Casimir inequalities for a spin-½ Heisenberg strip with two sites, three triangles and one square per cell

Each cell n ∈ ℤ has spins aₙ and bₙ of length ½ (ħ = 1), and

H = Σₙ [aₙ·bₙ + bₙ·aₙ₊₁ + aₙ·aₙ₊₁ + aₙ·bₙ₊₁ + bₙ·aₙ₊₂].

Bound the ground-state energy per cell, e, in exact rationals by adding angular momenta.

Bounds and percentage ranges are rounded outwards (lower ends down, upper ends up), but a fraction's decimal after ≈ is rounded to the nearest. The gap and percentages come from the printed bounds.

Averaged over n, let x = ⟨aₙ·bₙ + bₙ·aₙ₊₁⟩/2, y = ⟨aₙ·aₙ₊₁⟩ and z = ⟨aₙ·bₙ₊₁ + bₙ·aₙ₊₂⟩/2, so that e = 2x + y + 2z. A block here is two groups of spins, with one coupling inside each and one between them. The pairs in a group of total length A add up to [A(A + 1) − Σs(s + 1)]/2, and groups of lengths A ≥ B have a scalar product in [−B(A + 1), AB]. A block's lowest level, averaged over its images under the lattice's symmetries, is a linear inequality on the means, and a linear program combines these.

Single bonds give x ≥ −3/4, y ≥ −3/4 and z ≥ −3/4, so e ≥ −3/2 − 3/4 − 3/2 = −15/4 = −3.75.

Blocks of three spins:
- b₁·(a₁ + a₂) ≥ −½×(1 + 1), so x ≥ −1/2 (the last optimum had −3/4).
- (a₁ + a₂ + b₂)² ≥ 3/4 (spin ½ or more) puts its three pairs' sum at or above (3/4 − 3×3/4)/2, so x + y + z ≥ −3/4 (was −9/4).
- b₂·(a₁ + a₄) ≥ −½×(1 + 1), so z ≥ −1/2 (was −3/4).
Then e = x + (x + y + z) + z ≥ −1/2 − 3/4 − 1/2 = −7/4 = −1.75. An optimal point is x = −1/2, y = 1/4, z = −1/2.

Blocks of four spins:
- b₁·(a₁ + a₂ + a₃) ≥ −½×(3/2 + 1), so 2x + z ≥ −5/4 (was −3/2).
- b₂·(a₁ + a₂ + a₄) ≥ −½×(3/2 + 1), so x + 2z ≥ −5/4 (was −3/2).
Then e = (x + y + z) + (1/3)(2x + z) + (1/3)(x + 2z) ≥ −3/4 − 5/12 − 5/12 = −19/12 ≈ −1.5833. An optimal point is x = −5/12, y = 1/12, z = −5/12.

Blocks of five spins:
- With a₂ + a₃ of length 0 or 1, 2 (a₂ + a₃)·(b₁ + b₂ + b₃) + 5 a₂·a₃ is at least 0 − 15/4 = −15/4 or −5 + 5/4 = −15/4, so 8x + 5y + 4z ≥ −15/4 (was −55/12).
Then e = (1/5)(8x + 5y + 4z) + (2/5)(x + 2z) + (2/5)z ≥ −3/4 − 1/2 − 1/5 = −29/20 = −1.45. An optimal point is x = −1/4, y = 1/20, z = −1/2. Such blocks of six gain nothing in x, y and z alone.

Bring in the uncoupled p = ⟨aₙ·aₙ₊₂⟩ and q = ⟨aₙ·aₙ₊₃⟩, which must cancel in the end:
- With a₁ + a₂ + a₃ + a₄ of length 0, 1 or 2, 4 b₂·(a₁ + a₂ + a₃ + a₄) + a₁·a₂ + a₁·a₃ + a₁·a₄ + a₂·a₃ + a₂·a₄ + a₃·a₄ is at least 0 − 3/2 = −3/2, −4 − 1/2 = −9/2 or −6 + 3/2 = −9/2, so 8x + 3y + 8z + 2p + q ≥ −9/2.
- With a₁ + a₂ of length 0 or 1, −2 a₄·(a₁ + a₂) + a₁·a₂ is at least 0 − 3/4 = −3/4 or −1 + 1/4 = −3/4, so y − 2p − 2q ≥ −3/4.
- (a₁ + b₂ + a₄)² ≥ 3/4 (spin ½ or more) puts its three pairs' sum at or above (3/4 − 3×3/4)/2, so 2z + q ≥ −3/4.
- a₁·a₃ ≤ ½×½, so p ≤ 1/4.
Then e = (1/20)(8x + 5y + 4z) + (1/5)(8x + 3y + 8z + 2p + q) + (3/20)(y − 2p − 2q) + (1/10)(2z + q) − (1/10)p ≥ −3/16 − 9/10 − 9/80 − 3/40 − 1/40 = −13/10 = −1.3. An optimal point is x = −7/40, y = −3/20, z = −2/5, p = 1/4, q = 1/20.

All two-group blocks of up to six among seven consecutive spins (ordered a₁, b₁, a₂, …), with 9 unknowns, give e ≥ −1.2927 from 9 inequalities, a separate certificate that is not printed. The uncoupled p and q were picked with hindsight, by trying subsets of the means in this program's certificate.

From above, take products of blocks in which two groups at full length are coupled to their least total spin. The projection theorem gives the moments, and a bond between blocks has their product. Periods of 1, 2, 3 and 4 cells were searched.
- Single spins, repeated every cell: point a₁ up and b₁ down. Then x = −1/4, y = 1/4 and z = −1/4, so e ≤ −3/4 = −0.75.
- Pairs: nothing lower was found.
- Up to four spins, repeated every three cells: couple a₁ + a₃ (spin 1) with b₁ + b₂ (spin 1) to a singlet, so that, for example, ⟨a₁·b₁⟩ = −1/2; couple a₂ with b₃ to a singlet, so that ⟨a₂·b₃⟩ = −3/4. Then x = (−2×1/2 + 4×0)/6 = −1/6, y = 0 and z = (−2×1/2 − 3/4 + 3×0)/6 = −7/24, so e ≤ −11/12 ≈ −0.9167.

Numerically, weighted clusters of 13 spins certify e ≥ −1.194 (3 s for the best cluster tried), and a matrix-product state of bond dimension 32 certifies e ≤ −1.156 (0.5 s). The gap between the rational bounds −1.2927 (from all two-group blocks) and −11/12 is 0.376, about 33% of |e| ≈ 1.156. By the numerical bounds, the rational lower bound's own error is 26 to 37% of that gap.

The matrix-product state has x = −0.347, y = 0.218, z = −0.340, p = 0.188 and q = 0.153 (uncertified). Its excess over −13/10, which includes its own error, is the sum of each inequality's slack times its multiplier:

inequality | slack | multiplier | product
8x + 5y + 4z ≥ −15/4 | 0.704 | 1/20 | 0.035
8x + 3y + 8z + 2p + q ≥ −9/2 | 0.187 | 1/5 | 0.037
y − 2p − 2q ≥ −3/4 | 0.286 | 3/20 | 0.043
2z + q ≥ −3/4 | 0.223 | 1/10 | 0.022
p ≤ 1/4 | 0.062 | 1/10 | 0.006

These products, from the rounded means, add up to 0.143.

With coupling J on the z bonds, e = 2x + y + 2Jz. Keep to coupled pairs. Other blocks then matter too:
- (a₁ + b₁ + a₂)² ≥ 3/4 (spin ½ or more) puts its three pairs' sum at or above (3/4 − 3×3/4)/2, so 2x + y ≥ −3/4.
- b₂·(a₁ + a₂ + a₃ + a₄) ≥ −½×(2 + 1), so x + z ≥ −3/4.

J | optimal x, y, z | e ≥
0 to 3/5 | −1/2, 1/4, −1/4 | −3/4 − (1/2)J
3/5 to 4 | −1/4, 1/20, −1/2 | −9/20 − J